Moment bounds for ions of spin 1/2 and 1 joined by a ligand at 100°

The cluster has five orbitals and seven electrons, with model parameters in eV:
- ion A: orbital d₁ at ε = −3; U = 8
- ligand L: orbitals x and y at ε = −8; U = 4, J = 0.8
- ion B: orbitals d₁ and d₂ at ε = −9; U = 8, J = 1
Each atom has Σ εᵢnᵢ + U Σ nᵢ↑nᵢ↓, plus Kanamori's (U − 5J/2)nᵢnⱼ − 2J Sᵢ·Sⱼ + J(c†ᵢ↑c†ᵢ↓cⱼ↓cⱼ↑ + h.c.) for each pair of its orbitals. The hopping −t Σσ (c†ᵢσ cⱼσ + h.c.) has t = 0.77 for A(d₁)–L(x); t = −0.77 for B(d₁)–L(x); t = 0.64 for A(d₁)–L(y) and B(d₁)–L(y); t = −0.1 for A(d₁)–B(d₁).

E(S) is this finite model's lowest energy with total spin S, measured from −32 eV, the rounded minimum without hopping. Do high-degree operators on single atoms or bilinears between atoms give the better lower bound?

Bounds are rounded outwards (lower ones down, upper ones up). Gaps and percentages come from the printed numbers, and those marked ≤ are rounded up.

Writing n(s) for n electrons with spin s, the interacting atoms have these lowest energies at and near their fillings:
- A: 0(0) at 0; 1(1/2) at −3; 2(0) at 2
- L: 2(0) at −12.8; 2(1) at −14.4; 3(1/2) at −16; 4(0) at −16
- B: 1(1/2) at −9; 2(0) at −11; 2(1) at −13; 3(1/2) at −8

Without hopping, a lowest state has 1(1/2) on A, 4(0) on L and 2(1) on B, at −3 − 16 − 13. With it, numerical eigenvectors give E(1/2) ≤ −0.38438 and E(3/2) ≤ −0.38525. For certified lower bounds we minimize ⟨H⟩ over symmetric moments that make ⟨X†Y⟩ positive semidefinite for X and Y in one list for the whole cluster, in a state annihilated by Σnᵢ − 7, by the total Sᶻ − S and S⁺, and by operators that lead to an impossible sector. The list always has 1, c, c† and the bilinears within each atom.

One route adds the bilinears between atoms, which gives the D, Q and G conditions. The other makes each interacting atom's density matrix positive, and adds the spin-½ parts of its cubic operators c†cc and quintic ones c†c†ccc, with adjoints, in which just one orbital, a hopping one, appears an odd number of times. For example, with L's orbitals numbered in order, the commutator of c₁↑ with that atom's energy is −8c₁↑ + 4n₁↓c₁↑ + 1.6n₂↑c₁↑ + 2.4n₂↓c₁↑ − 0.8S⁻₂c₁↓ + 0.8c†₁↓c₂↓c₂↑. Spin dressing adds Sᶻc↑ + S⁻c↓, with an ion's spin and another atom's hopping electron.

constraints | moments for each S | seconds | E(1/2) ≥ | E(3/2) ≥ | gap/|E(1/2)|
atomic density matrices | 127, 127 | 0.3 | −0.492 | −0.3870 | 28%
those + cubic | 277, 277 | 0.7 | −0.3969 | −0.38527 | 3.3%
those + cubic + quintic | 549, 549 | 2.0 | −0.3963 | −0.38526 | 3.1%
DQG | 273, 273 | 0.4 | −0.38439 | −0.38526 | ≤0.01%
DQG + atomic density matrices | 285, 285 | 1.0 | −0.38439 | −0.38526 | ≤0.01%
both routes | 645, 645 | 3.2 | −0.38439 | −0.38526 | ≤0.01%
both + spin dressing | 847, 847 | 6.4 | −0.38439 | −0.38526 | ≤0.01%

For the doublet, which hopping takes down to −0.384 eV, DQG ends within 0.01 meV, while the atomic route leaves 11.92 meV. The trial states put the doublet 0.87 meV above the quartet, and the table proves at least 0.86 meV. These are some uncertified optimal moments for S = 1/2, each rounded on its own, where a hop is Σσ (c†c + h.c.).

mean of | first row | with cubic | DQG | last row | trial state, symmetrized
electrons in A(d₁) | 1.000 | 1.013 | 1.035 | 1.035 | 1.035
electrons in L(x) | 1.987 | 1.956 | 1.960 | 1.960 | 1.960
electrons in L(y) | 1.944 | 1.968 | 1.970 | 1.970 | 1.970
electrons in B(d₁) | 1.000 | 1.022 | 1.035 | 1.035 | 1.035
electrons in B(d₂) | 1.070 | 1.041 | 1.000 | 1.000 | 1.000
spin squared on A | 0.750 | 0.740 | 0.724 | 0.724 | 0.724
spin squared on B | 1.911 | 1.920 | 1.956 | 1.956 | 1.956
hop A(d₁)–L(x) | 0.086 | 0.290 | 0.274 | 0.274 | 0.274
hop A(d₁)–L(y) | 0.442 | 0.259 | 0.242 | 0.242 | 0.242
hop A(d₁)–B(d₁) | −1.453 | −0.084 | −0.042 | −0.042 | −0.042
hop L(x)–B(d₁) | −0.085 | −0.284 | −0.274 | −0.274 | −0.274
spin product of A and B | −0.941 | −0.938 | −0.948 | −0.948 | −0.948

Scaling every hopping changes the comparison as follows, leaving out S = 3/2 (within 1 meV throughout).

S | factor | E(S) ≤ | with cubic | gap | DQG | gap
1/2 | 0.25 | −0.025159 | −0.02537 | 0.84% | −0.025160 | ≤0.01%
1/2 | 0.5 | −0.099581 | −0.1010 | 1.4% | −0.099583 | ≤0.01%
1/2 | 2 | −1.38012 | −1.508 | 9.3% | −1.38014 | ≤0.01%
1/2 | 4 | −4.5281 | −5.091 | 12% | −4.5293 | 0.027%